Two-electron density-matrix bounds for triplet BeP⁺, (6e, 8o)

The bond length is set to 2.04 Å. H is the Coulomb Hamiltonian of 6 electrons in the 8 natural orbitals of a ³A₂ CASSCF/def2-TZVP solution, with 6 inner orbitals (4 a₁, 1 b₁, 1 b₂) kept full. This finite model is defined by its integrals in double precision, and its lower bounds say nothing about the continuum.

Orbitals (C2v labels; main atomic weights; outer means beyond the valence shells):
1 (a₁): mainly s (σ); P 3s 76%, Be 2s 11%
2 (a₁): σ; P 3p 54%, Be 2s 28%
3 (b₁), 4 (b₂): P 3pπ
5 (a₁): σ*; Be 2s 56%, P 3p 36%
6 (b₁), 7 (b₂): partly outer π
8 (a₁): outer P dσ

The determinant Φ with occupations |22110000⟩ and unpaired spins up lies at −355.0270 hartree. E is H's lowest triplet eigenvalue, in millihartree (mEh) from there, and −E will be called the correlation energy. How closely does each positivity condition bound E, and what does it forbid?

Energy bounds are rounded outwards (lower ones down, upper ones up). The gaps and percentages that follow come from the printed numbers, and are rounded down where marked ≥.

⟨H⟩ is linear in the one- and two-electron density matrices (the moments), so its minimum under conditions that every state obeys is a lower bound, here certified in interval arithmetic. The minimizing moments are called the optimum. With annihilators a, occupations n = a†a and their total N, ⟨B†B⟩ ≥ 0 for any linear combination B of monomials aa (D), a†a† (Q) or a†a (G). For aaa (T1) or a†aa (T2), the three-electron terms cancel in ⟨B†B + BB†⟩ ≥ 0. With S_z = S = 1, the sum rules are ⟨X(N↑ − 4)⟩ = ⟨X(N↓ − 2)⟩ = ⟨XS₊⟩ = 0 for X = 1 or a†a. They fix 6 ↑↑, 8 ↑↓ and 1 ↓↓ electron pairs, and 6, 24 and 15 hole pairs. The 876 distinct moments fill blocks of these sizes.
operators | A₁ | A₂ | B₁ | B₂
D, Q, ΔS_z = 0 | 24 | 8 | 16 | 16
D, Q, ΔS_z = ±1 | 8 | 4 | 8 | 8
G, ΔS_z = 0 | 48 | 16 | 32 | 32
G, ΔS_z = ±1 | 24 | 8 | 16 | 16
T1, ΔS_z = ±1/2 | 64 | 48 | 56 | 56
T1, ΔS_z = ±3/2 | 12 | 16 | 14 | 14
T2, ΔS_z = ±1/2 | 224 | 144 | 184 | 184
T2, ΔS_z = ±3/2 | 64 | 48 | 56 | 56

H couples Φ by V = 87 mEh to a function with occupations |20112000⟩ that lies Δ = 524 above it, so those two alone reach about Δ/2 − √(V² + Δ²/4) = −14. Full CI (384 ³A₂ functions) gives a state Ψ with the leading weights |22110000⟩ 0.920, |20112000⟩ 0.020, |21101010⟩ 0.0065, |21011100⟩ 0.0065, |11210100⟩ 0.0052, |11120010⟩ 0.0052 and occupations 1.971, 1.901, 0.995, 0.995, 0.068, 0.025, 0.025, 0.020. Ψ proves E ≤ −67.949 and is numerically exact, so a lower bound's gap to that is its own slack. Among cheaper upper bounds, CISD (85 functions) gives −64.9, CISDT (227 functions) gives −66.97 and CISDTQ (349 functions) gives −67.939, with excitations counted by orbital occupations.

In the ladder, Pauli caps each spin orbital at one electron. An eigenvalue is the least value of a condition's mean square over B with coefficients of norm 1, and the last column has those below −10⁻⁵ of the next two conditions, at each optimum.
conditions | E ≥ | gap | gap over −E | seconds | eigenvalues
D | −1654 | 1586.051 | 2334% | 0.4 | Q −1.9, G −6.2
D+Pauli | −992 | 924.051 | 1360% | 0.3 | Q −0.85, G −3.1
DQ | −326 | 258.051 | 380% | 0.5 | G −0.86, T1 −0.29
DG | −82.27 | 14.321 | 21% | 0.7 | Q −0.018, T1 −0.020
DQG | −78.76 | 10.811 | 16% | 0.7 | T1 −0.0089, T2 −0.017
DQG+T1 | −74.53 | 6.581 | 9.7% | 1.5 | T2 −0.0061
DQG+T2 | −68.282 | 0.333 | 0.49% | 10 | –
DQG+T1+T2 | −68.282 | 0.333 | 0.49% | 11 | –

D alone lets orbital 1 [mainly s (σ)] hold 2.78 electrons, and Pauli closes 42% of the D gap.

The D+Pauli optimum violates Q, for example on orbitals 1 [mainly s (σ)] and 2 [σ]. Take B₁ = a†₁↑a†₁↓ and B₂ = a†₂↑a†₂↓.
rounded mean of | Ψ | D+Pauli
B₁†B₁ = (1−n₁↑)(1−n₁↓) = 1 − n₁↑ − n₁↓ + n₁↑n₁↓ | 0.003 | 0.510
B₂†B₂ = (1−n₂↑)(1−n₂↓) = 1 − n₂↑ − n₂↓ + n₂↑n₂↓ | 0.030 | 0.252
B₁†B₂ = a₁↓a₁↑a†₂↑a†₂↓ = a†₂↑a†₂↓a₁↓a₁↑ | 0.007 | −1.142
In the last column the cross term's size exceeds the Cauchy–Schwarz limit √(0.510×0.252) = 0.358. For B = B₁ + B₂, ⟨B†B⟩ = 0.510 + 0.252 − 2×1.142 = −1.522, against 0.047 in Ψ. In all, Q closes 72% of the D+Pauli gap. Imposing this 2×2 block alone gives E ≥ −926, or 9.9% of the gain from Q. All of Q on these 2 orbitals gives E ≥ −843, or 22% of that gain.

The DQ optimum violates G, for example on orbitals 3, 4 [P 3pπ]. Take B₁ = a†₄↑a₃↓ and B₂ = a†₃↑a₄↓.
rounded mean of | Ψ | DQ
B₁†B₁ = n₃↓(1−n₄↑) = n₃↓ − n₃↓n₄↑ | 0.000 | 0.095
B₂†B₂ = (1−n₃↑)n₄↓ = n₄↓ − n₃↑n₄↓ | 0.000 | 0.095
B₁†B₂ = a†₃↓a₄↑a†₃↑a₄↓ = −a†₃↑a†₃↓a₄↓a₄↑ | 0.000 | −0.318
In the last column the cross term's size exceeds the Cauchy–Schwarz limit √(0.095×0.095) = 0.095. For B = B₁ + B₂, ⟨B†B⟩ = 0.095 + 0.095 − 2×0.318 = −0.446, against 0.000 in Ψ. In all, G closes 96% of the DQ gap. Imposing this 2×2 block alone gives E ≥ −318, or 3.2% of the gain from G. All of G on these 2 orbitals gives E ≥ −315, or 4.4% of that gain.

The DG optimum violates Q, for example on orbitals 3, 4 [P 3pπ]. For B = a†₃↑a†₄↑, B†B = (1−n₃↑)(1−n₄↑) = 1 − n₃↑ − n₄↑ + n₃↑n₄↑ has the mean 0.002 in Ψ, but −0.003 in that optimum. In all, Q closes 25% of the DG gap. Imposing this inequality alone gives E ≥ −82.24, or 0.9% of the gain from Q. All of Q on these 2 orbitals gives E ≥ −82.24, or 0.9% of that gain.

The DQG optimum violates T1, for example on orbitals 1 [mainly s (σ)], 3 [P 3pπ], 6 [partly outer π] and 8 [outer P dσ]. Take B₁ = a₈↑a₆↑a₃↓ and B₂ = a₆↑a₃↑a₁↓ (braces are anticommutators).
rounded mean of | Ψ | DQG
{B₁†, B₁} = n₃↓n₆↑n₈↑ + (1−n₃↓)(1−n₆↑)(1−n₈↑) = 1 − n₃↓ − n₆↑ − n₈↑ + n₃↓n₆↑ + n₃↓n₈↑ + n₆↑n₈↑ | 0.9663 | 0.9628
{B₂†, B₂} = n₁↓n₃↑n₆↑ + (1−n₁↓)(1−n₃↑)(1−n₆↑) | 0.0065 | 0.0004
{B₁†, B₂} = −[n₆↑ + (1−n₆↑)]a†₃↓a†₈↑a₃↑a₁↓ = −a†₃↓a†₈↑a₃↑a₁↓ | 0.0327 | 0.0419
In the last column the cross term's size exceeds the Cauchy–Schwarz limit √(0.9628×0.0004) = 0.0196. For B = B₁ − 15B₂, ⟨B†B + BB†⟩ = 0.9628 + 225×0.0004 − 30×0.0419 = −0.2042, against 1.4478 in Ψ. In all, T1 closes 39% of the DQG gap. Imposing this 2×2 block alone gains next to nothing. All of T1 on these 4 orbitals gains next to nothing.

The DQG optimum violates T2, for example on orbitals 2 [σ], 4 [P 3pπ], 5 [σ*] and 7 [partly outer π]. Take B₁ = a†₂↑a₇↓a₄↓, B₂ = a†₄↑a₅↓a₄↓ and B₃ = a†₇↑a₄↓a₂↓.
rounded mean of | Ψ | DQG
{B₁†, B₁} = (1−n₂↑)n₄↓n₇↓ + n₂↑(1−n₄↓)(1−n₇↓) = n₂↑ − n₂↑n₄↓ − n₂↑n₇↓ + n₄↓n₇↓ | 0.9461 | 0.9402
{B₂†, B₂} = (1−n₄↑)n₄↓n₅↓ + n₄↑(1−n₄↓)(1−n₅↓) | 0.9499 | 0.9379
{B₃†, B₃} = n₂↓n₄↓(1−n₇↑) + (1−n₂↓)(1−n₄↓)n₇↑ | 0.0100 | 0.0077
{B₁†, B₂} = −[n₄↓ + (1−n₄↓)]a†₄↑a†₇↓a₅↓a₂↑ = −a†₄↑a†₇↓a₅↓a₂↑ | −0.0039 | −0.0040
{B₁†, B₃} = [n₄↓ + (1−n₄↓)]a†₇↑a†₇↓a₂↓a₂↑ = a†₇↑a†₇↓a₂↓a₂↑ | −0.0590 | −0.0617
{B₂†, B₃} = [n₄↓ + (1−n₄↓)]a†₅↓a†₇↑a₄↑a₂↓ = a†₅↓a†₇↑a₄↑a₂↓ | 0.0629 | 0.0719
For B = B₁ − B₂ + 12B₃, the last column gives ⟨B†B + BB†⟩ = 0.9402 + 0.9379 + 144×0.0077 + 2×0.0040 − 24×0.0617 − 24×0.0719 = −0.2115, against 0.4182 in Ψ. In all, T2 closes 97% of the DQG gap. Imposing this 3×3 block alone gains next to nothing. All of T2 on these 4 orbitals gives E ≥ −78.72, or 0.4% of the gain from T2.

The DQG+T1 optimum violates T2, for example on orbitals 1 [mainly s (σ)], 2 [σ], 5 [σ*] and 8 [outer P dσ]. Take B₁ = a†₁↓a₈↑a₅↑, B₂ = a†₂↓a₈↑a₅↑, B₃ = a†₁↓a₈↑a₂↑ and B₄ = a†₈↓a₈↑a₅↑.
rounded mean of | Ψ | DQG+T1
{B₁†, B₁} = (1−n₁↓)n₅↑n₈↑ + n₁↓(1−n₅↑)(1−n₈↑) = n₁↓ − n₁↓n₅↑ − n₁↓n₈↑ + n₅↑n₈↑ | 0.94225 | 0.93107
{B₂†, B₂} = (1−n₂↓)n₅↑n₈↑ + n₂↓(1−n₅↑)(1−n₈↑) | 0.93252 | 0.91338
{B₃†, B₃} = (1−n₁↓)n₂↑n₈↑ + n₁↓(1−n₂↑)(1−n₈↑) | 0.03599 | 0.03252
{B₄†, B₄} = n₅↑n₈↑(1−n₈↓) + (1−n₅↑)(1−n₈↑)n₈↓ | 0.00377 | 0.00295
{B₁†, B₂} = −[n₅↑n₈↑ − (1−n₅↑)(1−n₈↑)]a†₂↓a₁↓ = (1 − n₅↑ − n₈↑)a†₂↓a₁↓ | 0.00457 | 0.00336
{B₁†, B₃} = [(1−n₁↓)n₈↑ − n₁↓(1−n₈↑)]a†₅↑a₂↑ = −(n₁↓ − n₈↑)a†₅↑a₂↑ | −0.03415 | −0.03649
{B₁†, B₄} = −[n₅↑n₈↑ − (1−n₅↑)(1−n₈↑)]a†₈↓a₁↓ = (1 − n₅↑ − n₈↑)a†₈↓a₁↓ | −0.03080 | −0.03493
{B₂†, B₃} = [n₈↑ + (1−n₈↑)]a†₁↓a†₅↑a₂↓a₂↑ = a†₁↓a†₅↑a₂↓a₂↑ | 0.00158 | 0.00298
{B₂†, B₄} = −[n₅↑n₈↑ − (1−n₅↑)(1−n₈↑)]a†₈↓a₂↓ = (1 − n₅↑ − n₈↑)a†₈↓a₂↓ | 0.02744 | 0.03116
{B₃†, B₄} = [n₈↑ + (1−n₈↑)]a†₂↑a†₈↓a₅↑a₁↓ = a†₂↑a†₈↓a₅↑a₁↓ | −0.00383 | −0.00361
For B = B₁ − B₂ + 4B₃ + 23B₄, the last column gives ⟨B†B + BB†⟩ = 0.93107 + 0.91338 + 16×0.03252 + 529×0.00295 − 2×0.00336 − 8×0.03649 − 46×0.03493 − 8×0.00298 − 46×0.03116 − 184×0.00361 = −0.10154, against 0.76620 in Ψ. In all, T2 closes 95% of the DQG+T1 gap. Imposing this 4×4 block alone gains next to nothing. All of T2 on these 4 orbitals gives E ≥ −74.23, or 4.8% of the gain from T2.

The optima's moments, here and above, are uncertified. In this selection, n with no arrow counts both spins, and S is an orbital's spin.
rounded mean of | Ψ | DQG+T1+T2 | DQG+T1 | DQG | DQ
n₁ | 1.971 | 1.970 | 1.964 | 1.959 | 1.685
n₂ | 1.901 | 1.899 | 1.880 | 1.878 | 1.389
n₃, n₄ | 0.995 | 0.994 | 0.994 | 0.994 | 0.996
n₅ | 0.068 | 0.069 | 0.089 | 0.089 | 0.347
n₆, n₇ | 0.025 | 0.026 | 0.028 | 0.030 | 0.203
n₈ | 0.020 | 0.021 | 0.023 | 0.027 | 0.180
a†₅↑a†₅↓a₂↓a₂↑ | −0.136 | −0.136 | −0.140 | −0.147 | −0.208
a†₆↑a†₆↓a₂↓a₂↑ | −0.059 | −0.059 | −0.064 | −0.062 | −0.180
a†₈↑a†₈↓a₂↓a₂↑ | −0.039 | −0.039 | −0.046 | −0.043 | −0.094
S₃·S₄ | 0.242 | 0.242 | 0.236 | 0.234 | 0.241
S₁·S₂ | −0.008 | −0.008 | −0.007 | −0.006 | 0.065

So −68.282 ≤ E ≤ −67.949. CISD provably holds at least 64.9/78.76 ≥ 82.4% of the correlation energy by DQG, and 64.9/68.282 ≥ 95.0% by DQG+T1+T2.